Free energy of the spin-½ Ising ferromagnet in a tilted field on the edge-decorated triangular lattice at T = 3

The infinite edge-decorated triangular lattice has sites A, B, C and D in each cell (x,y). The bonds are A–B, A–B(−1,0), B–C, B–C(1,−1), B–D, B–D(0,−1) and their translates, where a bare letter means cell 0. Each site has Pauli matrices X, Y, Z, and H is the sum of −ZᵢZⱼ over bonds and −Xᵢ − 2 Zᵢ over sites. Bound f = −T ln tr e^(−H/T) per site.

Bounds are rounded outwards (lower ones down, upper ones up). Gaps and their scale Δ come from the printed numbers, and Δ is rounded up.

Cover the lattice with copies of a tile of N sites. The product of their Gibbs states gives Nf ≤ −T ln tr e^(−H_tile/T) + ⟨cut bonds⟩ (Gibbs–Bogoliubov). For a lower bound, put bonds related by H's symmetries in one class, and divide each coupling in the tile by the share of its class that the tiles keep. H is then the mean of that tiling's symmetric images, and as f is concave in H, Nf is at least the scaled tile's free energy.

The tile 1 = A, 2 = B, 3 = C, 4 = D has these levels.
−11.590, −5.342, −5.328 (×2), −2.110, 0.365, 0.546 (×2), 1 (×2), 1.219, 3.650, 3.783 (×2), 5.803, 8.004
With them unrounded, the trace is e^(3.86) + e^(1.78) + 2e^(1.78) + e^(0.70) + e^(−0.12) + … ≈ 73.121, and the cut bonds add −1.7434, so f ≤ −3.6549. Scaling 1–2, 2–3, 2–4 by 2 makes the trace e^(4.811) + e^(2.09) + 2e^(2.08) + e^(0.33) + 2e^(−0.24) + … ≈ 153.44, so f ≥ −3.7750.

These are the bounds from the most compact tiles found, with times that leave out that search.
N | bonds kept | f ≥ | f ≤ | time
4 | 3 of 6 | −3.7750 | −3.6549 | 0.01 s
8 | 7 of 12 | −3.7790 | −3.6849 | 0.09 s

Now order the sites by y, then x, then letter. Give each a shield, a few earlier sites, and let h be its bonds to earlier sites plus its field. By strong subadditivity, f is at least the mean over sites of ⟨h⟩ − T[S(site and shield) − S(shield)]. Each term alone is at least −T ln λmax(R), where R is e^(−h/T) traced over the site.
A has the earlier neighbour B(−1,0), and R has eigenvalues 2.226, 3.218. Its shield then grows by C(1,−1), D(0,−1), D(−1,0).
B has the earlier neighbours A, C(1,−1), D(0,−1), and R has eigenvalues 2.226 (×4), 3.218 (×3), 5.655. Its shield then grows by D(−1,0).
C has the earlier neighbour B, and R has eigenvalues 2.226, 3.218. Its shield then grows by D(−1,0), C(−1,0), D(−2,0).
D has the earlier neighbour B, and R has eigenvalues 2.226, 3.218. Its shield then grows by C, D(−1,0), C(2,−1).
So −(3/4) ln(3.218 × 5.655 × 3.218 × 3.218) gives f ≥ −3.93. The Markov entropy decomposition instead minimizes that mean over density matrices that agree wherever their images under H's symmetries overlap, with shields grown to k sites. Its gap to the best tiling's f ≤ −3.6849 is given relative to Δ = 1.69, the most that the best lower bound lets f lie below −T ln 2.
k | unknown averages | f ≥ | gap/Δ | time
1 | 75 | −3.7654 | 4.8% | 0.2 s
2 | 113 | −3.7607 | 4.5% | 0.2 s
3 | 292 | −3.7605 | 4.5% | 0.6 s
4 | 1502 | −3.7604 | 4.5% | 10 s

These are some uncertified averages in the density matrices that attain those bounds, with a dash where none of them holds the sites.
average | k = 1 | k = 2 | k = 4
⟨ZZ⟩ on A, B | 0.817 | 0.820 | 0.820
⟨X⟩ on A | 0.216 | 0.216 | 0.216
⟨Z⟩ on A | 0.836 | 0.842 | 0.843
⟨X⟩ on B | 0.144 | 0.141 | 0.141
⟨Z⟩ on B | 0.949 | 0.961 | 0.962
⟨ZZ⟩ on A, C(1,−1) | 0.951 | 0.719 | 0.714
⟨ZZ⟩ on B(−1,0), C(1,−1) | – | 0.857 | 0.823
⟨ZZ⟩ on A, D(0,−1) | 0.951 | 0.714 | 0.712
⟨ZZ⟩ on B, D(−1,0) | – | 0.835 | 0.811

For comparison, the high-temperature series −T ln 2 − (13/4)T⁻¹ − 6T⁻² − (367/24)T⁻³ is no bound. It is set beside the bounds on f here.
T | k = 2 ≥ | tiles ≤ | series
12 | −8.641 | −8.611 | −8.639
6 | −4.924 | −4.857 | −4.938
3 | −3.761 | −3.684 | −4.396
3/2 | −3.614 | −3.592 | −10.404
3/4 | −3.609 | −3.596 | −51.767